Casimir inequalities for a spin-(½, ½, 1) Heisenberg strip with three sites, two triangles and one square per cell

Each cell n ∈ ℤ has spins aₙ, bₙ and cₙ of lengths ½, ½ and 1 (ħ = 1), and

H = Σₙ [aₙ·bₙ + aₙ·cₙ + aₙ·aₙ₊₁ + bₙ·cₙ₊₁ + cₙ·aₙ₊₁ + cₙ·bₙ₊₁].

Bound the ground-state energy per cell, e, in exact rationals by adding angular momenta.

Bounds and percentage ranges are rounded outwards (lower ends down, upper ends up), but a fraction's decimal after ≈ is rounded to the nearest. The gap and percentages come from the printed bounds.

Averaged over n, let x = ⟨aₙ·bₙ⟩, y = ⟨aₙ·cₙ⟩, z = ⟨aₙ·aₙ₊₁⟩, u = ⟨bₙ·cₙ₊₁⟩, v = ⟨cₙ·aₙ₊₁⟩ and w = ⟨cₙ·bₙ₊₁⟩, so that e = x + y + z + u + v + w. A block here is two groups of spins, with one coupling inside each and one between them. The pairs in a group of total length A add up to [A(A + 1) − Σs(s + 1)]/2, and groups of lengths A ≥ B have a scalar product in [−B(A + 1), AB]. A block's lowest level is a linear inequality on the means, and a linear program combines these.

Single bonds give x ≥ −3/4, y ≥ −1, z ≥ −3/4, u ≥ −1, v ≥ −1 and w ≥ −1, so e ≥ −3/4 − 1 − 3/4 − 1 − 1 − 1 = −11/2 = −5.5.

Blocks of three spins:
- With a₂ + b₂ of length 0 or 1, c₁·(a₂ + b₂) + 2 a₂·b₂ is at least 0 − 3/2 = −3/2 or −2 + 1/2 = −3/2, so 2x + v + w ≥ −3/2 (the last optimum had −7/2).
- With c₁ + a₂ of length ½ or 3/2, 3 a₁·(c₁ + a₂) + c₁·a₂ is at least −9/4 − 1 = −13/4 or −15/4 + 1/2 = −13/4, so 3y + 3z + v ≥ −13/4 (was −25/4).
- With a₁ + a₂ of length 0 or 1, c₁·(a₁ + a₂) + 2 a₁·a₂ is at least 0 − 3/2 = −3/2 or −2 + 1/2 = −3/2, so y + 2z + v ≥ −3/2 (was −7/2).
- a₂·(c₁ + c₂) ≥ −½×(2 + 1), so y + v ≥ −3/2 (was −2).
- b₂·(c₁ + c₃) ≥ −½×(2 + 1), so u + w ≥ −3/2 (was −2).
Then e = (1/2)(2x + v + w) + (1/4)(3y + 3z + v) + (1/8)(y + 2z + v) + (1/8)(y + v) + (1/2)u + (1/2)(u + w) ≥ −3/4 − 13/16 − 3/16 − 3/16 − 1/2 − 3/4 = −51/16 = −3.1875. An optimal point is x = −3/16, y = −7/8, z = 0, u = −1, v = −5/8, w = −1/2.

Blocks of four spins:
- With c₁ + a₂ of length ½ or 3/2, (a₁ + b₂)·(c₁ + a₂) + c₁·a₂ is at least −1 − 1 = −2 or −5/2 + 1/2 = −2, so x + y + z + v + w ≥ −2 (was −35/16).
Then e = (x + y + z + v + w) + u ≥ −2 − 1 = −3. An optimal point is x = −1/12, y = −1/2, z = −1/12, u = −1, v = −5/6, w = −1/2. Such blocks of five or six gain nothing in x, y, z, u, v and w alone.

Bring in the uncoupled p = ⟨aₙ·cₙ₊₁⟩ and q = ⟨cₙ·cₙ₊₂⟩, which must cancel in the end:
- With c₁ + a₂ + c₃ of length ½, 3/2 or 5/2, 5 b₂·(c₁ + a₂ + c₃) + c₁·a₂ + c₁·c₃ + a₂·c₃ is at least −15/4 − 2 = −23/4, −25/4 − 1/2 = −27/4 or −35/4 + 2 = −27/4, so 5x + 5u + v + 5w + p + q ≥ −27/4.
- With c₁ + a₂ of length ½ or 3/2, −3 c₃·(c₁ + a₂) + 2 c₁·a₂ is at least −3/2 − 2 = −7/2 or −9/2 + 1 = −7/2, so 2v − 3p − 3q ≥ −7/2.
Then e = (1/5)(5x + 5u + v + 5w + p + q) + (1/6)(3y + 3z + v) + (1/4)(y + 2z + v) + (1/4)(y + v) + (1/15)(2v − 3p − 3q) ≥ −27/20 − 13/24 − 3/8 − 3/8 − 7/30 = −23/8 = −2.875. An optimal point is x = −1/8, y = −7/8, z = 0, u = −1, v = −5/8, w = −1/4, p = 1/8, q = 5/8.

Bring in the uncoupled r = ⟨cₙ·cₙ₊₁⟩, which must cancel in the end:
- With a₁ + c₁ + c₂ of length ½, 3/2 or 5/2, 5 a₂·(a₁ + c₁ + c₂) + a₁·c₁ + a₁·c₂ + c₁·c₂ is at least −15/4 − 2 = −23/4, −25/4 − 1/2 = −27/4 or −35/4 + 2 = −27/4, so 6y + 5z + 5v + p + r ≥ −27/4.
- With a₁ + c₁ of length ½ or 3/2, −3 c₂·(a₁ + c₁) + 2 a₁·c₁ is at least −3/2 − 2 = −7/2 or −9/2 + 1 = −7/2, so 2y − 3p − 3r ≥ −7/2.
Then e = (1/5)(5x + 5u + v + 5w + p + q) + (2/21)(3y + 3z + v) + (1/7)(y + 2z + v) + (3/35)(6y + 5z + 5v + p + r) + (1/35)(2y − 3p − 3r) + (1/15)(2v − 3p − 3q) ≥ −27/20 − 13/42 − 3/14 − 81/140 − 1/10 − 7/30 = −39/14 ≈ −2.7857. An optimal point is x = −1/12, y = −11/14, z = −5/28, u = −11/14, v = −5/14, w = −25/42, p = 17/42, q = 11/21, r = 5/21.

All two-group blocks of up to six among nine consecutive spins (ordered a₁, b₁, c₁, a₂, …), with 24 unknowns, give e ≥ −2.6892 from 19 inequalities, a separate certificate that is not printed. The uncoupled p, q and r were picked with hindsight, by trying subsets of the means in this program's certificate.

From above, take products of blocks in which two groups at full length are coupled to their least total spin. The projection theorem gives the moments, and a bond between blocks has their product. Periods of 1, 2 and 3 cells were searched.
- Single spins, repeated every cell: point a₁, b₁ up and c₁ down. Then x = 1/4, y = −1/2, z = 1/4, u = −1/2, v = −1/2 and w = −1/2, so e ≤ −3/2 = −1.5.
- Pairs, repeated every cell: couple c₁ with a₂ to total spin ½, pointing up, so that ⟨c₁·a₂⟩ = −1, ⟨cᶻ₁⟩ = 2/3 and ⟨aᶻ₂⟩ = −1/6; point b₁ down. Then x = 1/12, y = −1/9, z = 1/36, u = −1/3, v = −1 and w = −1/3, so e ≤ −5/3 ≈ −1.6667.
- Up to four spins, repeated every cell: couple a₁ + b₂ (spin 1) with c₁ to a singlet, so that, for example, ⟨a₁·c₁⟩ = −1. Then x = 0, y = −1, z = 0, u = 0, v = 0 and w = −1, so e ≤ −2.

Numerically, locally translation-invariant density matrices on 9 spins certify e ≥ −2.498 (0.5 s for the best cluster tried), and a matrix-product state of bond dimension 32 certifies e ≤ −2.354 (2 s). The gap between the rational bounds −2.6892 (from all two-group blocks) and −2 is 0.689, about 29% of |e| ≈ 2.354. By the numerical bounds, the rational lower bound's own error is 27 to 49% of that gap.

The matrix-product state has x = −0.034, y = −0.822, z = −0.028, u = −0.706, v = −0.160, w = −0.604, p = 0.008, q = 0.575 and r = 0.222 (uncertified). Its excess over −39/14, which includes its own error, is the sum of each inequality's slack times its multiplier:

inequality | slack | multiplier | product
5x + 5u + v + 5w + p + q ≥ −27/4 | 0.453 | 1/5 | 0.091
3y + 3z + v ≥ −13/4 | 0.540 | 2/21 | 0.051
y + 2z + v ≥ −3/2 | 0.462 | 1/7 | 0.066
6y + 5z + 5v + p + r ≥ −27/4 | 1.108 | 3/35 | 0.095
2y − 3p − 3r ≥ −7/2 | 1.166 | 1/35 | 0.033
2v − 3p − 3q ≥ −7/2 | 1.431 | 1/15 | 0.095

These products, from the rounded means, add up to 0.431.

With coupling J on the w bonds, e = x + y + z + u + v + Jw. Keep to coupled pairs. Other blocks then matter too:
- b₁·(a₁ + c₂) ≥ −½×(3/2 + 1), so x + u ≥ −5/4.

J | optimal x, y, z, u, v, w | e ≥
0 to 1 | −1/4, −7/8, 0, −1, −5/8, −1/4 | −11/4 − (1/4)J
1 to 2 | 0, −7/8, 0, −1, −5/8, −1/2 | −5/2 − (1/2)J
2 to 4 | 1/4, −1, 0, −1/2, −1/4, −1 | −3/2 − J